A Delsarte–Yudin test of an eigenspace embedding of the point graph of a generalized hexagon of order (3, 1) as a ground state of 1/r⁶ on S²⁶

N = 52 classical particles lie on the unit sphere in ℝ²⁷, and r is the chord between two. The energy E sums 1/r⁶ over all 1326 pairs, and E₀ is its minimum. The candidate is the vertices of the point graph of a generalized hexagon of order (3, 1), which is distance-regular with intersection array {6, 3, 3; 1, 1, 2}, projected on the eigenspace −2 of its adjacency matrix and normalized.

Bounds are rounded outwards (lower ones down, upper ones up). Unlike other decimals, differences from a bound (also as percentages) use its printed value.

A vertex has 6, 18, 27 others at graph distances 1, 2, 3. The eigenvalue equation for the inner products t_i at distance i reads 6t₁ = −2, 1 + 2t₁ + 3t₂ = −2t₁, t₁ + 2t₂ + 3t₃ = −2t₂, so they are −1/3, 1/9, −1/27. Their squares sum to 52/27 over all vertices, which confirms the dimension 52/(52/27) = 27.

With t = x·y = 1 − r²/2, a pair has f(t) = 1/(2 − 2t)³. The zonal polynomials of S²⁶ are P₁ = t, P₂ = (27t² − 1)/26, P₃ = (29t³ − 3t)/26, P₄ = (899t⁴ − 174t² + 3)/728, P₅ = (1023t⁵ − 310t³ + 15t)/728, … Decimals are calculated from unrounded values, and then rounded.
t | partners n | f | P₂ | P₃ | P₄ | P₅
−1/3 | 6 | 27/512 | 1/13 | −1/351 | −53/7371 | 23/7371
−1/27 | 27 | 19683/175616 | −1/27 | 83/19683 | 2017/531441 | −3547/4782969
1/9 | 18 | 729/4096 | −1/39 | −107/9477 | 811/597051 | 3097/1791153
So E/N = ½ Σ n f = 4598451/1404928. The candidate's structure factors S_k = 1 + Σ n P_k are S₁ = 0, S₂ = 0, S₃ = 8468/9477, S₄ = 1.0838, S₅ = 1.0298, so it's a 2-design. Any configuration's S_k are sums of squares, and for h = Σ c_k P_k,
2E/N = 52c₀ − h(1) + Σ n (f − h) + Σ_(k≥1) c_k S_k.
A bound needs h ≤ f and c₁, c₂, … ≥ 0.

Interpolating f at its own −1/3, −1/3, −1/27, −1/27, 1/9, 1/9 gives Newton coefficients 27/512, 243/2048, 0.27553, 0.48184, 0.91886, 1.5623, and h = 0.16005 + 0.53401 P₁ + 1.0764 P₂ + 1.5781 P₃ + 1.5407 P₄ + 1.1118 P₅. It proves E₀/N ≥ 1.160, and misses the candidate by (c₃S₃ + c₄S₄ + c₅S₅)/2 ≈ 2.11.

In an ideal 2-design, the 51 partners would have Σt = −1, Σt² = 25/27. Radau quadrature puts them at −1 and the root of 675t + 1, that is at −1, −0.0015, with weights 0.93, 50.07. Let h touch f nearby. The divided differences of f at −1, 0, 0 are
order 0: 1/64, 1/8, 1/8
order 1: 7/64, 3/8
order 2: 17/64
Newton's products expand as
t + 1 = 1 + P₁
(t + 1)t = 1/27 + P₁ + (26/27) P₂
So h = 233/1728 + (3/8) P₁ + (221/864) P₂. The slack f − h = (1/64)(t + 1)t²(31 − 44t + 17t²)/(1 − t)³ is nonnegative on [−1, 1). Hence E₀/N ≥ (52c₀ − h(1))/2 = (52 × 233/1728 − 49/64)/2, and
3.122 ≤ E₀/N ≤ 3.274.

These bounds differ by 0.152, which is 17% of the 0.892 saved over random positions. Of the slack, 46.4% comes from t = −1/3, 5.4% from t = −1/27 and 48.2% from t = 1/9. The candidate is not a ground state: numerical descent reaches a verified E/N ≤ 3.128, which is below the candidate's E/N by 0.145, or 95% of the gap. So 3.122 ≤ E₀/N ≤ 3.128.

Lower degrees give 3.00 (degree 1, contacts at −0.02).